Choosing moments to bound the energy of the dianion of 2,7-naphthoquinodimethane in the Pariser–Parr–Pople model

The neutral parent is C₁₂H₁₀, with the SMILES [CH2]c1ccc2ccc([CH2])cc2c1. Its 12 carbons, numbered in that order, have one π orbital each, and the 13 bonds are 1–2–…–9, 10–11–12, 2–12, 5–11 and 8–10. The Hamiltonian is H = −t Σ hᵢⱼ + U Σ nᵢ↑nᵢ↓ + Σ Vᵢⱼ(nᵢ − 1)(nⱼ − 1), where hᵢⱼ = Σσ (c†ᵢσ cⱼσ + h.c.) hops along a bond. Here t = 2.4 eV and U = 8 eV. The geometry is idealized as flat, with bonds of 1.4 Å, regular rings and radial bonds from the rings. The last sum has each pair of atoms once. At r Å apart, Vᵢⱼ is the screened form U/(2√(1 + 0.6117r²)) rounded to 0.01 eV, which at the shortest distances gives 2.70 eV at 1.40 Å, 1.87 eV at 2.42 Å and 1.66 eV at 2.80 Å.

E₀ is the lowest energy of this finite lattice model with 14 π electrons. Which of 10 families of constraints raise a lower bound on it most cheaply?

Bounds are rounded outwards (lower ones down, upper ones up), and in the table of candidates, shares between 1.5% and 2% are rounded down. Unless stated otherwise, gaps and percentages come from the printed numbers.

The Hückel levels are ±5.660, ±4.435, ±3.394, ±2.878, ±1.837 and 0 (twice) eV, so 14 free electrons close a shell below a gap of 1.837 eV, at a total of −36.41 eV. With the interaction, the best determinant found, which breaks spin symmetry with |n↑ − n↓| up to 0.21, gives E₀ ≤ −7.805 eV, and a Lanczos vector of spin 0 over 627,264 determinants gives E₀ ≤ −9.949 eV. Their difference, 2.144 eV, serves as the correlation energy.

A ground state makes the matrix ⟨A†B⟩ positive semidefinite for A, B in any list of operators, and has ⟨A†(Σnᵢ − 14)⟩ = 0, so the least ⟨H⟩ under these conditions is a lower bound. The first list has 1, cᵢσ, nᵢ, nᵢ↑nᵢ↓, cᵢ↑cᵢ↓, the spins Sᵢ and their adjoints. Averaging over spin rotations and the symmetry (1↔9, 2↔8, 3↔7, 4↔6, 10↔12) leaves 261 unknown moments, and the bound is −19.846 eV. No state has the optimal moments found. They make atom 2 empty, single and double with probabilities p₀ = 0.000, p₁ = 0.974 and p₂ = 0.026, for which Cauchy–Schwarz limits √(⟨h₁₂⟩² + ⟨h₂₃⟩² + ⟨h₂,₁₂⟩²) to √(8p₁)(√p₀ + √p₂) = 0.45, yet they have √(1.254² + 0.967² + 1.132²) = 1.95.

At atom 2 the equations of motion are
  [c₂↑, H] = −2.4c₁↑ − 2.4c₃↑ − 2.4c₁₂↑ + 8n₂↓c₂↑ + φc₂↑,
  [n₂↓c₂↑, H] = 8n₂↓c₂↑ + φn₂↓c₂↑ − 2.4(n₂↓c₁↑ − S⁻₂c₁↓ + c†₁↓c₂↑c₂↓) − 2.4(n₂↓c₃↑ − S⁻₂c₃↓ + c†₃↓c₂↑c₂↓) − 2.4(n₂↓c₁₂↑ − S⁻₂c₁₂↓ + c†₁₂↓c₂↑c₂↓),
where φ = 2.7(n₁ − 1) + 2.7(n₃ − 1) + 2.7(n₁₂ − 1) + 1.87(n₄ − 1) + … is the potential of the other atoms.
They suggest some of these 10 candidates, each taken together with adjoints, spin-rotated images and i ↔ j:
- Hubbard operators: nᵢ↓cᵢ↑ on the 12 atoms
- bond hops: c†ᵢσ cⱼσ′ on the 13 bonds
- bond pairs: cᵢσ cⱼσ′ on the 13 bonds
- spin-dressed electrons: Sᶻᵢcⱼ↑ + S⁻ᵢcⱼ↓ on the 13 bonds
- charge-dressed electrons: nᵢcⱼ↑ on the 13 bonds
- spin twists: Sᵢ×Sⱼ on the 13 bonds
- assisted hops: Σσ (nᵢ,−σ − ½)c†ᵢσ cⱼσ on the 13 bonds
- distant spin dressings: Sᶻᵢcₖ↑ + S⁻ᵢcₖ↓ on the 18 pairs i, k two bonds apart
- two-site density matrices: ρ ⪰ 0 on the 13 bonds
- three-site density matrices: ρ ⪰ 0 on the 18 connected triples

Each round tries every candidate left. The table gives the share of the remaining gap that it closes, and in brackets the moments that it adds. Of those that close at least 2% and a third of the round's largest share, the best per added moment is kept. A row ends when its family is kept. We stop after six rounds. Figures for sets whose bounds aren't printed use unrounded values.

candidate | round 1 | round 2 | round 3 | round 4 | round 5 | round 6
Hubbard operators | 71% (103) | 66% (82)
bond hops | 67% (367) | 55% (353) | 24% (353)
bond pairs | 30% (163) | 11% (149) | 0% (149) | 6% (129) | 6% (129) | 1.7% (111)
spin-dressed electrons | 0% (305) | 33% (284) | 22% (414) | 36% (386)
charge-dressed electrons | 29% (305) | 16% (284) | 23% (414) | 18% (386) | 22% (634) | 16% (552)
spin twists | 0% (42) | 8% (42) | 0% (42) | 3% (120) | 1% (102) | 0% (92)
assisted hops | 31% (633) | 16% (612) | 9% (602) | 14% (850) | 10% (822) | 11% (676)
distant spin dressings | 0% (504) | 5% (504) | 14% (632) | 24% (592) | 21% (966) | 19% (948)
two-site density matrices | 29% (21)
three-site density matrices | 58% (677) | 40% (656) | 19% (628) | 22% (544) | 19% (470)

round | added | moments | largest block | seconds for the kept set | E₀ ≥ | gap/correlation energy
1 | two-site density matrices | 282 | 14 | 0.3 | −16.952 | 327%
2 | Hubbard operators | 364 | 14 | 0.4 | −12.329 | 111%
3 | bond hops | 717 | 28 | 1.2 | −11.759 | 84%
4 | spin-dressed electrons | 1103 | 28 | 2.1 | −11.111 | 54%
5 | three-site density matrices | 1573 | 28 | 5.9 | −10.889 | 44%
6 | charge-dressed electrons | 2125 | 42 | 14 | −10.741 | 37%

The spin-dressed electrons work together with the two-site density matrices: they raise the bound by under 0.001 eV in round 1, but by 2.302 eV in round 2. Once the Hubbard operators are in, the gain from bond hops falls from 3.858 eV to 0.570 eV. Leaving one family out of the final set multiplies its gap by 1.00 (two-site density matrices), 1.67 (Hubbard operators), 1.36 (bond hops), 1.48 (spin-dressed electrons), 1.15 (three-site density matrices) and 1.19 (charge-dressed electrons).

Here are some uncertified moments of the optima found, beside the symmetry-averaged trial state's. Spin correlations are left out where the energy needn't fix them yet.

moment | round 1 | round 2 | round 6 | trial state
⟨n₁⟩ | 1.572 | 1.331 | 1.349 | 1.389
⟨n₂⟩ | 1.124 | 1.111 | 1.093 | 1.074
⟨n₃⟩ | 1.062 | 1.137 | 1.140 | 1.128
⟨n₄⟩ | 1.046 | 1.130 | 1.107 | 1.081
⟨n₅⟩ | 1.094 | 1.129 | 1.126 | 1.142
⟨n₁↑n₁↓⟩ | 0.580 | 0.356 | 0.378 | 0.420
⟨n₂↑n₂↓⟩ | 0.176 | 0.260 | 0.249 | 0.241
⟨n₃↑n₃↓⟩ | 0.116 | 0.223 | 0.240 | 0.244
⟨n₄↑n₄↓⟩ | 0.112 | 0.230 | 0.226 | 0.220
⟨n₅↑n₅↓⟩ | 0.118 | 0.253 | 0.253 | 0.274
⟨h₁₂⟩ | 1.034 | 1.263 | 1.268 | 1.321
⟨h₂₃⟩ | 1.192 | 0.953 | 0.917 | 0.852
⟨h₂,₁₂⟩ | 1.139 | 0.996 | 0.987 | 0.988
⟨h₃₄⟩ | 1.323 | 1.298 | 1.321 | 1.405
⟨h₄₅⟩ | 1.153 | 1.062 | 1.042 | 1.015
⟨S₁·S₂⟩ | – | – | −0.220 | −0.240
⟨S₂·S₃⟩ | – | – | −0.121 | −0.098
⟨S₂·S₁₂⟩ | – | – | −0.133 | −0.123
⟨S₃·S₄⟩ | – | – | −0.293 | −0.312

The mean occupations per one-electron orbital, each rounded on its own, are:

level | round 1 | round 2 | round 6 | trial state
−5.660 | 1.988 | 1.985 | 1.976 | 1.971
−4.435 | 1.972 | 1.989 | 1.972 | 1.967
−3.394 | 2.000 | 1.988 | 1.964 | 1.960
−2.878 | 1.997 | 1.977 | 1.950 | 1.946
−1.837 | 1.984 | 1.940 | 1.917 | 1.919
0.000 | 1.976 | 1.709 | 1.807 | 1.905
1.837 | 0.038 | 0.397 | 0.285 | 0.144
2.878 | 0.003 | 0.132 | 0.119 | 0.085
3.394 | 0.043 | 0.100 | 0.105 | 0.091
4.435 | 0.023 | 0.051 | 0.061 | 0.065
5.660 | 0.001 | 0.024 | 0.038 | 0.043

With the multipliers checked in interval arithmetic, the families kept give −10.741 ≤ E₀ ≤ −9.949 eV. For the plain Hubbard model on the same graph, in units of t, here is the bracket with the first list and Hubbard operators, and the share of it that one more family closes.

model | Hubbard, U = 1t | Hubbard, U = 2t | Hubbard, U = 4t
E₀ ≤ | −11.180 | −7.582 | −1.371
E₀ ≥ | −11.336 | −8.121 | −2.731
bond hops | 0.2% | 3% | 5%
bond pairs | 0% | 0% | 0%
spin-dressed electrons | 51% | 54% | 56%
charge-dressed electrons | 25% | 22% | 21%
spin twists | 0% | 0% | 0%
assisted hops | 0.1% | 1% | 9%
distant spin dressings | 42% | 40% | 32%
two-site density matrices | 3% | 6% | 14%
three-site density matrices | 19% | 28% | 40%